Certifying the spin gap of [14]annulene in the Hubbard model

The molecule is C₁₄H₁₄, with the SMILES C1=CC=CC=CC=CC=CC=CC=C1. Its 14 carbons, numbered in that order, have one π orbital each, and the 14 bonds are 1–2–…–14 and 1–14. The Hamiltonian is H = −t Σ hᵢⱼ + U Σ nᵢ↑nᵢ↓, where hᵢⱼ = Σσ (c†ᵢσ cⱼσ + h.c.) hops along a bond. Here t = 1 and U = 2, so energies are in units of t.

For 14 π electrons in this finite lattice model, E(M) is the lowest energy with Sᶻ = M, that is, with total spin at least M. Is the ground state a singlet, and by what margin?

Bounds are rounded outwards (lower ones down, upper ones up). Gaps and percentages come from the rounded numbers.

The Hückel levels are ±2, ±1.802 (twice), ±1.247 (twice) and ±0.445 (twice), so 14 free electrons close a shell below a gap of 0.890. Atoms 1, 3, 5, 7, 9, 11 and 13 form one sublattice, against seven in the other, so Lieb's theorem gives S = 0, but not the size of the gap.

Free electrons have −17.98 at M = 0 and −17.09 at M = 1. With the interaction, matrix-product states of bond dimension 200 give E(0) ≤ −11.952 and E(1) ≤ −11.424.

The trial states suggest Δ = E(1) − E(0) ≈ 0.528, but a positive lower bound on Δ needs a lower bound on E(1) above −11.952. We minimize ⟨H⟩ over moments for which ⟨A†B⟩ is a positive semidefinite matrix, and verify the dual solution in interval arithmetic. The sector enters as ⟨A†Z⟩ = 0 for Z = Σnᵢ − 14 and, for M = 1, the total Sᶻ − 1. Moments are averaged over particle–hole conjugation and the 28 permutations of the atoms that preserve H. Rung 0 draws A and B from 1, cᵢσ, nᵢ, nᵢ↑nᵢ↓, cᵢ↑cᵢ↓ and the spins Sᵢ, and each later rung adds a family, all together with adjoints, spin-rotated images and i ↔ j.

rung | added | moments | seconds | E(0) ≥ | E(1) ≥ | Δ ≥ | Δ ≤
0 | – | 33 and 51 | 0.1 | −17.976 | −17.086 | −5.134 | 6.552
1 | nᵢ↓cᵢ↑ on the 14 atoms | 40 and 65 | 0.2 | −12.655 | −12.249 | −0.297 | 1.231
2 | Sᶻᵢcⱼ↑ + S⁻ᵢcⱼ↓ on the 14 bonds | 62 and 110 | 0.3 | −12.315 | −11.846 | 0.106 | 0.891
3 | Sᶻᵢcₖ↑ + S⁻ᵢcₖ↓ on the 14 pairs i, k two bonds apart | 97 and 180 | 0.7 | −12.227 | −11.797 | 0.155 | 0.803
4 | c†ⱼ↓cᵢ↑cᵢ↓ on the 14 bonds | 141 and 269 | 1.3 | −12.215 | −11.786 | 0.166 | 0.791
5 | c†c and cc on all 91 pairs (the D, Q and G conditions) | 373 and 845 | 20 | −12.113 | −11.600 | 0.352 | 0.689
6 | nᵢcⱼ↑ on the 14 bonds | 421 and 943 | 24 | −12.085 | −11.574 | 0.378 | 0.661
7 | the spin-½ parts of c†cc, one factor per atom, on the 14 connected triples | 625 and 1358 | 54 | −12.045 | −11.531 | 0.421 | 0.621

Rung 2 is the first to prove Δ > 0, and the last bracket is 38% as wide as the expected gap. So the ground state is a singlet, and these bounds put every other spin at least 0.421 higher. The differences of each rung's two lower bounds, 0.406, 0.469, 0.430, 0.429, 0.513, 0.511 and 0.514 from rung 1 on, are only estimates. At rung 7, a rotation-invariant mixture with only ⟨S²⟩ ≥ 2 has 625 moments and gives E(1) ≥ −11.917, a loss of 0.386.

Some uncertified moments at rung 7, beside the symmetry-averaged trial states', are:

moment | M = 0, optimum | M = 0, trial | M = 1, optimum | M = 1, trial
⟨Sᶻ₁⟩ | 0.000 | 0.000 | 0.071 | 0.071
⟨h₁₂⟩ | 1.202 | 1.210 | 1.139 | 1.144

For other values of U the first rungs give these lower bounds on Δ.

U | E(0) ≤ | E(1) ≤ | difference | rung 1 | rung 2 | rung 3 | rung 4 | rung 5 | rung 6 | rung 7
1 | −14.703 | −13.976 | 0.727 | 0.286 | 0.488 | 0.504 | 0.510 | 0.659 | 0.670 | 0.684
4 | −8.083 | −7.821 | 0.262 | −1.028 | −0.423 | −0.254 | −0.243 | −0.123 | −0.044 | 0.028
8 | −4.612 | −4.468 | 0.144 | −1.057 | −0.514 | −0.259 | −0.252 | −0.216 | −0.150 | −0.096
16 | −2.404 | −2.329 | 0.075 | −0.634 | −0.333 | −0.130 | −0.127 | −0.119 | −0.097 | −0.077